Overlapping pair projectors on a graph of six sites and eight bonds

Each site has d states, and Pᵢⱼ projects two sites on the pair state (i,j) = Σₖ|kk⟩/√d. Enclose the lowest eigenvalue E₀ of
  (a) H = −P₁₂ − P₁₃ − P₂₃ − P₂₄ − P₃₅ − P₄₅ − P₄₆ − P₅₆, with d = 3
  (b) H = −4P₁₂ − 4P₁₃ − 3P₂₃ − 4P₂₄ − 4P₃₅ − 3P₄₅ − 4P₄₆ − 4P₅₆, with d = 3
  (c) H = −2P₁₂ − P₁₃ − 2P₂₃ − P₂₄ − 2P₃₅ − P₄₅ − P₄₆ − P₅₆, with d = 3

Bounds, including intermediate ones, are rounded outwards (lower ones down, upper ones up). Percentages come from the rounded numbers as printed.

(a) Giving each term its own lowest eigenvalue, E₀ ≥ −8. Two projectors that share a site obey PP′P = P/d², so their ranges overlap by 1/d. Divide each bond's coupling into weights w for its two ends. Around one site, Σ wP is then at most the top eigenvalue of the Gram matrix with diagonal w and other entries √(ww′)/d. That matrix is diagonal plus rank one, so a number λ, no less than any w, is at least that eigenvalue if Σ w/(dλ − (d − 1)w) ≤ 1. Split −H into the left sides of
  (1/2)P₁₂ + (1/2)P₁₃ ≤ 2/3, as 0.5/1 + 0.5/1 = 1
  (1/2)P₁₂ + (1/2)P₂₃ + (1/2)P₂₄ ≤ 5/6, as 0.5/1.5 + 0.5/1.5 + 0.5/1.5 = 1
  (1/2)P₁₃ + (1/2)P₂₃ + (1/2)P₃₅ ≤ 5/6, as 0.5/1.5 + 0.5/1.5 + 0.5/1.5 = 1
  (1/2)P₂₄ + (1/2)P₄₅ + (1/2)P₄₆ ≤ 5/6, as 0.5/1.5 + 0.5/1.5 + 0.5/1.5 = 1
  (1/2)P₃₅ + (1/2)P₄₅ + (1/2)P₅₆ ≤ 5/6, as 0.5/1.5 + 0.5/1.5 + 0.5/1.5 = 1
  (1/2)P₄₆ + (1/2)P₅₆ ≤ 2/3, as 0.5/1 + 0.5/1 = 1
So E₀ ≥ −14/3 ≥ −4.6667.

For an upper bound, take 2a + 2b + c with a = (1,2)(3,5)(4,6), b = (1,3)(2,4)(5,6), c = (1,6)(2,3)(4,5). Two such products, drawn together, form loops, and overlap by d^(loops − pairs). Pᵢⱼ multiplies that by 1 if i and j are an odd number of steps apart on a loop, by 1/d if an even number, and by 1/d² if on different loops. So
  ⟨a|H|a⟩ = −(3 + 5/9) = −32/9
  ⟨a|b⟩ = 1/9, ⟨a|H|b⟩ = −(1/9)(6 + 2/3) = −20/27
  ⟨a|c⟩ = 1/9, ⟨a|H|c⟩ = −(1/9)(6 + 2/3) = −20/27
  ⟨b|H|b⟩ = −(3 + 5/9) = −32/9
  ⟨b|c⟩ = 1/9, ⟨b|H|c⟩ = −(1/9)(6 + 2/3) = −20/27
  ⟨c|H|c⟩ = −(2 + 6/9) = −8/3
and ⟨H⟩ = [4·(−32/9) + 8·(−20/27) + 4·(−20/27) + 4·(−32/9) + 4·(−20/27) − 8/3]/[4 + 8·(1/9) + 4·(1/9) + 4 + 4·(1/9) + 1] = −1160/291 ≤ −3.9862.

Hence −4.6667 ≤ E₀ ≤ −3.9862, a gap of 22% of the trial energy's depth below the spectrum's mean (at −8/9). Numerically (uncertified) E₀ ≈ −4.2551, so the lower bound has 60% of the slack.

(b) Term by term, E₀ ≥ −30. Split −H into the left sides of
  2P₁₂ + 2P₁₃ ≤ 8/3, as 2/4 + 2/4 = 1
  2P₁₂ + (3/2)P₂₃ + 2P₂₄ ≤ 3.09, as 2/5.27 + 1.5/6.27 + 2/5.27 ≤ 0.9983
  2P₁₃ + (3/2)P₂₃ + 2P₃₅ ≤ 3.09, as 2/5.27 + 1.5/6.27 + 2/5.27 ≤ 0.9983
  2P₂₄ + (3/2)P₄₅ + 2P₄₆ ≤ 3.09, as 2/5.27 + 1.5/6.27 + 2/5.27 ≤ 0.9983
  2P₃₅ + (3/2)P₄₅ + 2P₅₆ ≤ 3.09, as 2/5.27 + 1.5/6.27 + 2/5.27 ≤ 0.9983
  2P₄₆ + 2P₅₆ ≤ 8/3, as 2/4 + 2/4 = 1
So E₀ ≥ −1327/75 ≥ −17.6934.

For an upper bound, take 2a + 2b + c with a = (1,2)(3,5)(4,6), b = (1,3)(2,4)(5,6), c = (1,2)(3,4)(5,6). So
  ⟨a|H|a⟩ = −(12 + 18/9) = −14
  ⟨a|b⟩ = 1/9, ⟨a|H|b⟩ = −(1/9)(24 + 6/3) = −26/9
  ⟨a|c⟩ = 1/3, ⟨a|H|c⟩ = −(1/3)(16 + 3/3 + 11/9) = −164/27
  ⟨b|H|b⟩ = −(12 + 18/9) = −14
  ⟨b|c⟩ = 1/3, ⟨b|H|c⟩ = −(1/3)(16 + 3/3 + 11/9) = −164/27
  ⟨c|H|c⟩ = −(8 + 22/9) = −94/9
and ⟨H⟩ = [4·(−14) + 8·(−26/9) + 4·(−164/27) + 4·(−14) + 4·(−164/27) − 94/9]/[4 + 8·(1/9) + 4·(1/3) + 4 + 4·(1/3) + 1] = −5242/339 ≤ −15.4631.

Hence −17.6934 ≤ E₀ ≤ −15.4631, a gap of 18% of the trial energy's depth below the spectrum's mean (at −10/3). Numerically E₀ ≈ −16.3465, so the lower bound has 60% of the slack.

(c) Term by term, E₀ ≥ −11. Split −H into the left sides of
  2P₁₂ + (3/2)P₂₃ + P₂₄ ≤ 2.62, as 2/3.86 + 1.5/4.86 + 1/5.86 ≤ 0.9975
  P₁₃ + (1/2)P₂₃ + P₃₅ ≤ 1.46, as 1/2.38 + 0.5/3.38 + 1/2.38 ≤ 0.9883
  (1/2)P₄₅ + (1/2)P₄₆ ≤ 2/3, as 0.5/1 + 0.5/1 = 1
  P₃₅ + (1/2)P₄₅ + (1/2)P₅₆ ≤ 1.21, as 1/1.63 + 0.5/2.63 + 0.5/2.63 ≤ 0.9938
  (1/2)P₄₆ + (1/2)P₅₆ ≤ 2/3, as 0.5/1 + 0.5/1 = 1
So E₀ ≥ −1987/300 ≥ −6.6234.

For an upper bound, take 3a + b with a = (1,2)(3,5)(4,6), b = (1,5)(2,3)(4,6). So
  ⟨a|H|a⟩ = −(5 + 6/9) = −17/3
  ⟨a|b⟩ = 1/3, ⟨a|H|b⟩ = −(1/3)(7 + 1/3 + 3/9) = −23/9
  ⟨b|H|b⟩ = −(3 + 8/9) = −35/9
and ⟨H⟩ = [9·(−17/3) + 6·(−23/9) − 35/9]/[9 + 6·(1/3) + 1] = −158/27 ≤ −5.8518.

Hence −6.6234 ≤ E₀ ≤ −5.8518, a gap of 17% of the trial energy's depth below the spectrum's mean (at −11/9). Numerically E₀ ≈ −6.1268, so the lower bound has 64% of the slack.